Ising tree of six spins with a uniform cavity mode

With Pauli matrices X, Y, Z, and no cut-off on the quanta, whose energy is the unit,
H = h + a†a + gV(a + a†), g = 0.2,
h = 0.5(X₁ + X₂ + X₃ + X₄ + X₅ + X₆) + 0.5(Z₁Z₂ + Z₂Z₃ + Z₂Z₆ + Z₃Z₄ + Z₄Z₅),
V = Z₁ + Z₂ + Z₃ + Z₄ + Z₅ + Z₆.
Enclose the lowest energy E.

Bounds are rounded outwards (lower ones down, upper ones up). Gaps come from the printed numbers.

h has the lowest level −3.6593. With |A|² = A†A, dropping |a + gV|² leaves h − 0.04V² ≥ −3.809, where
V² = 6 + 2(Z₁Z₂ + Z₁Z₃ + Z₁Z₄ + Z₁Z₅ + Z₁Z₆ + Z₂Z₃ + Z₂Z₄ + Z₂Z₅ + Z₂Z₆ + Z₃Z₄ + Z₃Z₅ + Z₃Z₆ + Z₄Z₅ + Z₄Z₆ + Z₅Z₆).
The bound ignores the commutators
C = [h, V] = −i(Y₁ + Y₂ + Y₃ + Y₄ + Y₅ + Y₆),
D = [V, C] = −2(X₁ + X₂ + X₃ + X₄ + X₅ + X₆),
C†C = 6 + 2(Y₁Y₂ + Y₁Y₃ + Y₁Y₄ + Y₁Y₅ + Y₁Y₆ + Y₂Y₃ + Y₂Y₄ + Y₂Y₅ + Y₂Y₆ + Y₃Y₄ + Y₃Y₅ + Y₃Y₆ + Y₄Y₅ + Y₄Y₆ + Y₅Y₆).

Eigenstates have ⟨[H, Va]⟩ = ⟨(C − V)a − gV²⟩ = 0. Adding cg times this and its adjoint turns the square into |a + g(1 − c)V − gcC|², and leaves h − g²[(1 + c²)V² − c(1 − c)D + c²C†C]. Its lowest level, a lower bound on E for any c, is at least −3.781 at c = 0.1, −3.773 at 0.15, −3.769 at 0.2, −3.769 at 0.25 and −3.774 at 0.3 (near the best of eleven values tried, 10 ms in all). For c = 0.2 the operator is
h − 0.0416V² + 0.0064D − 0.0016C†C = −0.2592 + 0.4872(X₁ + X₂ + X₃ + X₄ + X₅ + X₆) − 0.0032(Y₁Y₂ + Y₁Y₃ + Y₁Y₄ + Y₁Y₅ + Y₁Y₆ + Y₂Y₃ + Y₂Y₄ + Y₂Y₅ + Y₂Y₆ + Y₃Y₄ + Y₃Y₅ + Y₃Y₆ + Y₄Y₅ + Y₄Y₆ + Y₅Y₆) + 0.4168(Z₁Z₂ + Z₂Z₃ + Z₂Z₆ + Z₃Z₄ + Z₄Z₅) − 0.0832(Z₁Z₃ + Z₁Z₄ + Z₁Z₅ + Z₁Z₆ + Z₂Z₄ + Z₂Z₅ + Z₃Z₅ + Z₃Z₆ + Z₄Z₆ + Z₅Z₆).

The adiabatic bound works with the coordinate q = (a + a†)/2 instead. The zero-point energy of an oscillator of frequency κ gives a†a ≥ (1 − κ²)q² − (1 − κ)/2, and what is left can be minimized at each q. The lowest level of h + 0.4qV is concave in q, so it lies above its chords, and its slope is at most 2.4 in size. At q = 0, ±0.2, …, ±1.4 it is at least −3.66, −3.697, −3.785, −3.898, −4.028, −4.172, −4.328, −4.495. With κ = 0.65 the worst piece is −3.559 − 0.565q + 0.5775q² − 0.175, at q ≈ 0.489, so E ≥ −3.873. A finer and wider grid gives −3.864 at κ = 0.7, and a coherent state at q = 0.05 gives E ≤ −3.659.

Ritz gives −3.7289 with 1 quantum, −3.73684 with 2 and −3.7376978 with 4. From below, E ≥ x if every 64×64 pivot Fₙ = h + n − x − (n + 1)g²VFₙ₊₁⁻¹V is positive, where a completed square shows Fₙ ≥ n/2 for large n. With that and Ritz at 17 quanta, E is in [−3.7377035, −3.7377034] (60 ms). Relative to the shift from h's level (≈ 0.0784) the gaps are 91% (square), 40% (commutator) and 161% (adiabatic).

uncertified means | h | V² | D | C†C
lowest level at c = 0 | −3.65 | 4.06 | 9.28 | 7.54
at c = 0.2 | −3.65 | 4.03 | 9.13 | 7.57
Ritz state, with ⟨a†a⟩ ≈ 0.059 | −3.62 | 3.89 | 8.89 | 8.20

As g varies, with the lower bounds on the left:
g | square | commutator (c) | adiabatic (κ) | E | coherent state
0.05 | −3.669 | −3.666 (0.2) | −3.675 (0.97) | [−3.664, −3.663] | −3.659
0.1 | −3.695 | −3.685 (0.2) | −3.718 (0.9) | [−3.678, −3.677] | −3.659
0.15 | −3.741 | −3.718 (0.2) | −3.782 (0.8) | [−3.702, −3.701] | −3.659
0.2 | −3.809 | −3.769 (0.2) | −3.864 (0.7) | [−3.738, −3.737] | −3.659
0.3 | −4.044 | −3.951 (0.2) | −4.095 (0.45) | [−3.871, −3.870] | −3.743
0.4 | −4.646 | −4.532 (0.15) | −4.601 (0.1) | [−4.310, −4.309] | −4.118